Ground-state bootstrap of an anharmonic well in a magnetic field

A spinless particle of unit mass and charge moves in ℝ³, with ħ = 1, in a uniform field B = 4 along z. H = ½(p − A)² + V, with A = ½B(−y, x, 0) and
  V = (x² − 3)² + 0.5y² + 0.5x²y² + (z − y)².
Bound the ground energy E₀ on both sides.

Bounds, including those on trial energies, are rounded outwards (lower ones down, upper ones up). Widths, growth factors and percentages come from the printed numbers, and keep two significant digits.

Expanded,
  H = 0.5p_x² + 0.5p_y² + 0.5p_z² − 2xp_y + 2yp_x + x⁴ + 0.5x²y² − 4x² + 3.5y² − 2yz + z² + 9.
Means are averaged over the symmetries x → −x with complex conjugation; (x, y, z) → (−x, −y, −z). The equations of motion are
  i[H, x] = p_x + 2y
  i[H, y] = p_y − 2x
  i[H, z] = p_z
  i[H, p_x] = 2p_y − 4x³ − xy² + 8x
  i[H, p_y] = −2p_x − x²y − 7y + 2z
  i[H, p_z] = 2y − 2z
and stationarity gives
  O = xy: ⟨xp_y⟩ + ⟨yp_x⟩ − 2⟨x²⟩ + 2⟨y²⟩ = 0
  O = xp_x: ⟨p_x²⟩ + 2⟨xp_y⟩ + 2⟨yp_x⟩ − 4⟨x⁴⟩ − ⟨x²y²⟩ + 8⟨x²⟩ = 0
  O = yp_y: ⟨p_y²⟩ − 2⟨xp_y⟩ − 2⟨yp_x⟩ − ⟨x²y²⟩ − 7⟨y²⟩ + 2⟨yz⟩ = 0
  O = zp_z: ⟨p_z²⟩ + 2⟨yz⟩ − 2⟨z²⟩ = 0
No operator lowers the ground energy, so ⟨O†[H, O]⟩ ≥ 0:
  O = x − iy: −⟨xp_y⟩ + ⟨yp_x⟩ + 2⟨x²⟩ + 2⟨y²⟩ + 1 ≥ 0
  O = p_x + ip_y: −2⟨p_x²⟩ − 2⟨p_y²⟩ + 4⟨x³p_y⟩ − ⟨x²yp_x⟩ + ⟨xy²p_y⟩ − 8⟨xp_y⟩ − 7⟨yp_x⟩ + 2⟨zp_x⟩ + 6.5⟨x²⟩ + 0.5⟨y²⟩ − 0.5 ≥ 0
  O = p_x − ip_y: 2⟨p_x²⟩ + 2⟨p_y²⟩ − 4⟨x³p_y⟩ + ⟨x²yp_x⟩ − ⟨xy²p_y⟩ + 8⟨xp_y⟩ + 7⟨yp_x⟩ − 2⟨zp_x⟩ + 6.5⟨x²⟩ + 0.5⟨y²⟩ − 0.5 ≥ 0
  O = p_x − ix: −⟨p_x²⟩ + 2⟨xp_y⟩ − 2⟨yp_x⟩ − 4⟨x⁴⟩ − ⟨x²y²⟩ + 14⟨x²⟩ + 0.5⟨y²⟩ − 3.5 ≥ 0
  O = p_z − iz: −⟨p_z²⟩ + 2⟨yz⟩ − 2⟨z²⟩ + 1.5 ≥ 0
Products of x and p are Weyl-ordered.

The lowest Landau level and V ≥ 0 give E₀ ≥ 2. With mixed moments, H equals 2.7 + 0.5x²y² + Σ v†Gv, where the positive pivots of G's Gaussian elimination show that it is a sum of squares:
  v = (x², 1), G = [1, −3.002; −3.002, 9.1448], pivots ≈ 1.0, 0.13
    v†Gv = x⁴ − 6.004x² + 9.1448
  v = (p_z, p_y, ip_x, iz, iy, x), G = [0.5, 0, −0.1166, −0.6757, 0.4084, 0; 0, 0.5, −0.4664, 0.1751, −1.23, −1; −0.1166, −0.4664, 0.5, 0, 1, 0.9391; −0.6757, 0.1751, 0, 1, −1, −0.3493; 0.4084, −1.23, 1, −1, 3.5, 2.451; 0, −1, 0.9391, −0.3493, 2.451, 2.004], pivots ≈ 0.50, 0.50, 0.038, 0.025, 0.065, 0.0029
    v†Gv = 0.5p_x² + 0.5p_y² + 0.5p_z² − 2xp_y + 2yp_x + 2.004x² + 3.5y² − 2yz + z² − 2.8448
So E₀ ≥ 2.7.

By themselves, squares O†O with O above weight 2 add nothing, since their leading terms can't cancel. They count in the rows that impose both ⟨O†O⟩ ≥ 0 and ⟨O†[H, O]⟩ ≥ 0. The weights are 1 for x and y and 2 for z and each momentum. The table has the least and greatest ⟨H⟩ that the constraints allow, for all O up to a weight, from exactly checked semidefinite duals. The width between them is relative to E₀ − min V ≈ 4.73.

constraints | free moments | lower | upper | width | seconds
squares only | 15 | 2.86 | none | — | 0.1
both, weight 2 | 10 | 2.86 | 9.01 | 1.3 | 0.2
both, weight 3 | 34 | 4.655 | 8.79 | 0.87 | 0.5
both, weight 4 | 64 | 4.725793 | 4.7288 | 6.4×10⁻⁴ | 3
both, weight 5 | 146 | 4.72581697 | 4.7258192 | 4.7×10⁻⁷ | 29

A trial state with 34 oscillator states a mode gives E₀ ≤ 4.72581761. With constraints left out at weight 4, each bound's distance from the opposite end of the best interval, [4.72581697, 4.72581761], grows by the factor in brackets:

restriction | lower | upper
momenta appear in no product | 3.80 (×38000) | 8.96 (×1400)
no product of two momenta | 4.7196 (×250) | 5.16 (×150)
no O above weight 2 mixes variables | 4.644 (×3300) | 7.06 (×780)
⟨O†[H, O]⟩ ≥ 0 only to weight 3, stationarity kept | 4.655 (×2900) | 8.79 (×1400)
⟨O†O⟩ only to weight 3 | 4.7216 (×170) | 4.86 (×45)

With ⟨H⟩ at most the trial state's energy, the constraints bound other means, beside uncertified values.

mean of | certified at weight 4 | an optimum with squares only
L = xp_y − yp_x | [5.42237, 5.42316] | 5.31
x² + y² | [2.96626, 2.96653] | 3.12
x² − y² | [2.55275, 2.55283] | 2.88
(x² + y²)² | [9.87889, 9.87936] | not fixed

The trial states (x + iy)ᵐ exp(−(x² + y²)/4v − z²/1.4) have energies
  m = 0: 0.25/v + 1359/140 − 0.5v + 3.5v² ≤ 10.676 at v = 0.35
  m = 1: 0.5/v + 1079/140 − v + 10.5v² ≤ 10.019 at v = 0.3
  m = 2: 0.75/v + 799/140 − 1.5v + 21v² ≤ 9.611 at v = 0.27
  m = 3: 1/v + 519/140 − 2v + 35v² ≤ 9.395 at v = 0.25
  m = 4: 1.25/v + 239/140 − 2.5v + 52.5v² ≤ 9.340 at v = 0.24
At B = 0, weight 4 and a trial state put the ground energy in [4.1668, 4.1711], so the diamagnetic shift is in [0.55471, 0.55902]. Keeping the zero-field state adds B²⟨x² + y²⟩/8 ≈ 5.91, which is 960% above the shift's upper bound. In other fields, at weight 4:

B | E₀ | ⟨xp_y − yp_x⟩
2 | [4.3199, 4.3276] | [2.6646, 2.6717]
6 | [5.3157, 5.3196] | [8.2543, 8.2596]
8 | [6.0275, 6.0327] | [11.1473, 11.1558]